Free energy of the spin-1 Ising antiferromagnet in a field on the square lattice

The infinite square lattice has a site at each integer (x,y). Bonds join sites that differ by (1,0) or (0,1). Each site has a spin σ = +1, 0 or −1. The Boltzmann weight has a factor (1/2)^(σᵢσⱼ) for each bond and 5^σᵢ for each site. Bound κ = lim Z^(1/N), where Z sums these weights on a rectangle of N sites with free boundaries. The free energy per site is −kT ln κ.

Bounds are rounded outwards (lower ones down, upper ones up). Gaps and percentages come from the printed numbers.

Let λₙ and μₙ be the growth factors of Z per row on an open strip and on a cylinder, with rows of n sites. Building Z column by column instead uses a matrix S that is symmetric, because the weights are mirror symmetric. Rayleigh's principle for S, with half of a strip as trial vector, gives κ^(n−m) ≥ λₙ/λₘ for odd m < n, and tr Sⁿ gives κⁿ ≤ μₙ for even n (Calkin–Wilf).

Each growth factor is the top eigenvalue of a transfer matrix T. Rows equivalent under spatial symmetry form one class. Entry (i, j) sums the weights of all rows of class j that can follow one of class i.

Strip of 1, on +, 0, −: 10T = [25 10 4; 50 10 2; 100 10 1] has the characteristic factor x³ − 36x² − 635x + 750, so λ₁ ≈ 4.8718.
Strip of 2, on ++, +0, +−, 00, 0−, −−: 200T = [625 1000 800 200 160 16; 1250 1500 1000 200 120 8; 2500 2500 1700 200 100 4; 2500 2000 800 200 80 4; 5000 3000 1000 200 60 2; 10000 4000 800 200 40 1] maps (11, 15, 25, 18, 28, 42) to (50627, 68546, 114068, 83508, 130364, 194762), so 114068/25 ≤ 200λ₂ ≤ 130364/28. Numerically, λ₂ ≈ 22.910.
Cylinder of 2, joined both ways round, on ++, +0, +−, 00, 0−, −−: 400T = [625 2000 3200 400 320 16; 1250 3000 4000 400 240 8; 2500 5000 6800 400 200 4; 2500 4000 3200 400 160 4; 5000 6000 4000 400 120 2; 10000 8000 3200 400 80 1] maps (17, 22, 37, 23, 33, 42) to (193457, 252706, 420068, 263548, 378244, 476282), so 476282/42 ≤ 400μ₂ ≤ 252706/22. Numerically, μ₂ ≈ 28.491.

Each eigenvalue lies between a Rayleigh quotient and the largest ratio (Tv)ᵢ/vᵢ of a positive vector (Collatz–Wielandt), and what follows uses those enclosures unrounded, or the exact values. The table takes the best m, and gives the least gap so far in ln κ over the estimated entropy, Δ ≈ 0.68 per site.
n | m | κ ≥ | κ ≤ | gap/Δ | time
2 | 1 | 4.7025 | 5.3377 | 19% | <0.01 s
3 | 1 | 4.8307 | – | 15% | <0.01 s
4 | 3 | 4.9569 | 5.0511 | 2.8% | <0.01 s
5 | 3 | 4.9624 | – | 2.6% | <0.01 s
6 | 5 | 4.9702 | 5.0049 | 1.0% | <0.01 s
7 | 5 | 4.9710 | – | 1.0% | <0.01 s
8 | 7 | 4.9726 | 4.9897 | 0.50% | 0.08 s
9 | 7 | 4.9728 | – | 0.50% | 0.08 s
10 | 9 | 4.9734 | 4.9830 | 0.28% | 1 s
11 | 9 | 4.9734 | – | 0.28% | 2 s
12 | 11 | 4.9737 | 4.9796 | 0.17% | 13 s

Parity matters here: μ₃^(1/3) = 4.744 is below κ.

Altogether 1.6041 ≤ ln κ ≤ 1.6054. Averaging each interaction independently, like Pauling, gives κ ≈ 31/5 × (698/961)² = 3.2708, whose logarithm lies 62% of Δ below the lower bound.